Bound states of a network with nine attractive vertices and four leads

The wires are AD, BC, BI, CE, DF, GI, HJ, JK of length 1; AB, AC, EG, FH of length 2. Half-infinite leads start at B, C, E and I. A continuous ψ has the energy ∫ψ′² + Σαψ(vertex)², with α = −2 at A, C, D, F, G, H, I, J and K; α = 0 at B and E. Count the levels λ = −κ² below the continuum, and bound them.

Bounds on λ and κ are rounded outwards (lower ones down, upper ones up), and for the supersolution κ coth κℓ is rounded down and κ/sinh κℓ up. Percentages and factors come from the printed bounds, and are rounded up.

For given vertex values, named after the vertices, the least energy is approached with ψ linear on the wires and nearly constant on the leads:

5B²/2 + C²/2 + 3E²/2 − F²/2 − G²/2 − H²/2 − K² − AB − AC − 2AD − 2BC − 2BI − 2CE − 2DF − EG − FH − 2GI − 2HJ − 2JK
= −(K + J)² + (J − H)² − (3/2)(H + F/3)² − (1/3)(F + 3D)² + 3(D − A/3)² − (1/3)(A + 3B/2 + 3C/2)² + (13/4)(B − C/13 − 4I/13)² + (16/13)(C − 13E/16 − I/16)² + (11/16)(E − 8G/11 − I/11)² − (19/22)(G + 23I/19)² + (18/19)I².

With five negative squares, there are exactly five negative levels.

Cutting every wire at its midpoint lowers all levels, and forcing ψ = 0 at a vertex's neighbours raises the lowest. Either way, each attractive vertex is left at the centre of a star, whose κ solves one equation.

vertex | cut star | pinned star
A | κ[tanh(κ/2) + 2 tanh(κ)] = 2, κ ≤ 1.005 | unbound: Σ1/ℓ = 2 ≥ 2
C | κ[1 + 2 tanh(κ/2) + tanh(κ)] = 2, κ ≤ 0.818 | unbound: Σ1/ℓ = 5/2 ≥ 2
D, J | κ[2 tanh(κ/2)] = 2, κ ≤ 1.544 | unbound: Σ1/ℓ = 2 ≥ 2
F, G, H | κ[tanh(κ/2) + tanh(κ)] = 2, κ ≤ 1.362 | κ[coth(κ) + coth(2κ)] = 2, κ ≥ 0.742
I | κ[1 + 2 tanh(κ/2)] = 2, κ ≤ 1.028 | unbound: Σ1/ℓ = 2 ≥ 2
K | κ[tanh(κ/2)] = 2, κ ≤ 2.4 | κ[coth(κ)] = 2, κ ≥ 1.91

So −5.76 ≤ λ₁ ≤ −3.64.

For given vertex values, the least energy plus κ²∫ψ² is a quadratic form. Its matrix Q has the diagonal α + κ×(leads) + Σκ coth κℓ and the off-diagonals −κ/sinh κℓ. At κ = 2.07, (κ coth κℓ, κ/sinh κℓ) is (2.136, 0.531) for ℓ = 1; (2.071, 0.066) for ℓ = 2. Rounded down and applied to (1, 1, 1, 1, 1, 1, 1, 4, 1, 13, 51), Q gives

A: 4.278×1 − 0.066×(1 + 1) − 0.531×1 = 3.615
B: 8.413×1 − 0.066×1 − 0.531×(1 + 1) = 7.285
C: 6.413×1 − 0.066×1 − 0.531×(1 + 1) = 5.285
D: 2.272×1 − 0.531×(1 + 1) = 1.21
E: 6.277×1 − 0.531×1 − 0.066×1 = 5.68
F: 2.207×1 − 0.531×1 − 0.066×4 = 1.412
G: 2.207×1 − 0.066×1 − 0.531×1 = 1.61
H: 2.207×4 − 0.066×1 − 0.531×13 = 1.859
I: 4.342×1 − 0.531×(1 + 1) = 3.28
J: 2.272×13 − 0.531×(4 + 51) = 0.331
K: 0.136×51 − 0.531×13 = 0.033

Such a positive vector with no negative row (a supersolution) makes Q positive semidefinite, so λ₁ ≥ −4.2849. In general Q has one negative pivot for each level below −κ². Take the pivots from A to K.

At κ = 2.066 they are 4.27, 8.40, 6.37, 2.20, 6.22, 2.07, 2.20, 2.20, 4.17, 2.14, 0.0010, and at 2.065 the negative one is K's −0.00015, so −4.2684 ≤ λ₁ ≤ −4.2642.
At κ = 1.308 they are 2.16, 5.64, 3.53, 0.756, 3.98, 0.066, 0.827, 0.280, 1.52, −1.05, 0.066, and at 1.307 the negative ones are J's −1.4 and K's −0.077, so −1.7109 ≤ λ₂ ≤ −1.7082.
At κ = 1.068 they are 1.55, 4.83, 2.67, 0.248, 3.25, −2.36, 0.432, 0.480, 0.0071, −0.832, 0.187, and at 1.067 the negative ones are F's −2.4, I's −0.0025 and J's −0.46, so −1.1407 ≤ λ₃ ≤ −1.1384.
At κ = 1.03 they are 1.46, 4.71, 2.54, 0.157, 3.12, −4.18, 0.372, 0.412, −0.398, −1.06, 0.0016, and at 1.029 the negative ones are F's −4.3, I's −0.41, J's −1.1 and K's −0.0047, so −1.0609 ≤ λ₄ ≤ −1.0588.
At κ = 0.535 they are 0.449, 3.01, 0.420, −5.98, 1.55, −0.215, −0.269, 0.792, 3.36, −0.970, 0.031, and at 0.534 the negative ones are D's −6.1, F's −0.22, G's −0.27, J's −1.0 and K's −0.0067, so −0.2863 ≤ λ₅ ≤ −0.2851.

Against those upper bounds, κ² of the deepest cut stars overstates the binding energies by at most 36%, 40%, a factor of 2.1, 76% and a factor of 6.6, and the supersolution, with κ set just above the numerical ground state's, overstates the first by at most 0.49%.

With R the inverse of the zero-energy form's matrix, changing one α by −1/Rᵥᵥ makes that form singular, and a level passes through zero.

vertex | α | Rᵥᵥ | the count becomes
A | −2 | 3/2 | 6 for α < −8/3
B | 0 | 7/18 | 6 for α < −18/7 ≈ −2.57
C | −2 | 31/18 | 6 for α < −80/31 ≈ −2.58
D | −2 | 1/2 | 6 for α < −4
E | 0 | 3/2 | 6 for α < −2/3
F | −2 | 3/2 | 6 for α < −8/3
G | −2 | 7/18 | 6 for α < −32/7 ≈ −4.57
H | −2 | −1/2 | 4 for α ≥ 0
I | −2 | 19/18 | 6 for α < −56/19 ≈ −2.95
J | −2 | 1/2 | 6 for α < −4
K | −2 | −1/2 | 4 for α ≥ 0